The vertical singlet–triplet gap of 3-borylphenol, by partitioning

3-Borylphenol, C₆H₇BO, is the planar ring C(OH)–CH–C(BH₂)–CH–CH–CH, numbered 1 to 6 in that order, with O7 on C1 and B8 on C3. The ring atoms lie on a circle in the yz plane, with z pointing from its centre to C1 and numbers increasing from +z towards +y, and outside bonds are radial (120° angles within substituents, O–H turned towards the next ring atom). It has C1–C2 = 1.41, C2–C3 = 1.41, C3–C4 = 1.41, C4–C5 = 1.40, C5–C6 = 1.40, C6–C1 = 1.40, C1–O7 = 1.35, C3–B8 = 1.54, O–H = 0.97, C–H = 1.09 and B–H = 1.19 Å. Ĥ is the Coulomb Hamiltonian of 8 π electrons (48 more are frozen) in 8 orbitals: π₁² π₂² π₃² π₄² of Hartree–Fock (RHF) in cc-pVDZ, and the 4 virtual π combinations closest to the STO-3G space. Its rounded integrals define a finite-basis problem, not the continuum one. Energies are in mEh, with totals counted from E(RHF) = −330.839 Eh. The Fock levels are π₁ −591 (64% on O7), π₂ −481 (20% on C4), π₃ −347, π₄ −313 (29% on C4), π₅ 150 (49% on B8), π₆ 240 (27% on C5), π₇ 312 (38% on B8) and π₈ 476 (23% on C3). Percentages are uncertified weights of orbitals on atoms and, below, of vectors in excitations i → a of the RHF determinant (only the largest are listed). The active orbitals are then relaxed to minimize the mean energy of the two states below (CASSCF), and keep their names.

Bound G = E(triplet) − E(singlet) between the lowest states of each spin in these orbitals (labels in Cs), from growing sets of perturbatively selected configurations. Bounds are rounded outwards. Widths are taken from the printed bounds; other table entries, intermediate steps and diagnostics use unrounded values.

As an exception, the bounds on G come from the printed bounds on the two energies. The Ritz bound U is rounded up.

Each set starts from the heaviest configuration in its spin's lowest state, as found by an untimed diagonalization. The kept configurations give a Ritz bound U, with residual r. Replacing Ĥ's block among the others by anything smaller gives a lower bound, as a small Schur complement. Two choices are a flat floor q, and a scaled diagonal U + κ(D − U), with D each configuration's mean energy. The best q and κ are found from that whole block, and proved by Cholesky factorizations. For small r, the scaled bound is usually about U − e₂/κ, where e₂ = Σr²/(D − U) is the second-order correction.

The singlet (1764 ¹A′ states) starts from RHF's occupations. Its largest second-order terms are 10.6 (π₃ π₄ → π₅ π₆), 8.16 (π₄² → π₆²) and 4.83 (π₃ π₄ → π₆ π₇). With a residual norm of 227.64 and q = 90, the flat bound is 46.13 − √(43.87² + 227.64²) ≈ −185.7.
kept | ms | U | ‖r‖ | q | flat bound | e₂ | κ | scaled bound | state that limits κ
1 | 2000 | 2.3 | 228 | 90 | −185.7 | 67.6 | 0.20 | −158.4 | 37% π₄ → π₅
7 | 2100 | −22.2 | 196 | 92 | −174.4 | 40.1 | 0.25 | −133.4 | 35% π₄ → π₅
28 | 1900 | −48.2 | 147 | 102 | −151.6 | 19.2 | 0.31 | −106.6 | 31% π₄ → π₅
107 | 1400 | −67.6 | 79.8 | 160 | −105.0 | 3.97 | 0.48 | −77.0 | 42% π₄ → π₅
312 | 1500 | −71.3 | 44.6 | 293 | −78.7 | 1.08 | 0.57 | −73.5 | 3.3% π₁² π₄ → π₅² π₈
794 | 3000 | −72.58 | 16.9 | 368 | −73.43 | 0.125 | 0.63 | −72.80 | 4.0% π₁² π₂ → π₅² π₇
With 312 kept, the scaled bound is 0.77 under the uncertified −72.734, and the flat one 6.0. Plain U − e₂ is no bound: with 1 kept it gives −65.3, above that −72.734.

The triplet (2352 ³A′ states) starts from π₃ → π₅. Left outside is a state that is 68% π₄ → π₅, too low for a useful κ. With a residual norm of 227.18 and q = 72, the flat bound is 121.09 − √(49.09² + 227.18²) ≈ −111.4.
kept | ms | U | ‖r‖ | q | flat bound | e₂ | κ | scaled bound | state that limits κ
1 | 2300 | 170.2 | 227 | 72 | −111.4 | – | – | – | 68% π₄ → π₅
9 | 6100 | 143.0 | 227 | 191 | −71.2 | 78.0 | 0.13 | −52.1 | 27% π₂ → π₆
33 | 3600 | 102.9 | 183 | 209 | −45.9 | 37.6 | 0.24 | −8.5 | 28% π₂ → π₆
132 | 3300 | 75.6 | 133 | 326 | 5.5 | 15.3 | 0.42 | 35.7 | 13% π₄² → π₅ π₆
400 | 6000 | 60.2 | 72.3 | 469 | 44.1 | 3.42 | 0.56 | 53.2 | 4.5% π₁ π₂ π₃ π₄ → π₅² π₆²
1060 | 7400 | 56.35 | 27.4 | 882 | 55.32 | 0.374 | 0.62 | 55.68 | 4.0% π₁² π₂ → π₅² π₈
With 400 kept, the scaled bound is 2.7 under the uncertified 55.909, and the flat one 12. Plain U − e₂ is no bound: with 9 kept it gives 65.0, above that 55.909. Ignoring the signs outside the kept 400, as Gershgorin's discs do, would cut κ from 0.56 to −1.26.

Row by row, with the better lower bound, G lies in [−113.7, 328.6], [−29.9, 276.4], [39.7, 209.5], [103.3, 152.6], [124.5, 133.7] and [128.26, 129.15]. The last is [3.490, 3.515] eV, with a width of 0.69% of the uncertified |G| = 128.6 mEh. In this space the singlet is lower, as row 3 is the first to show.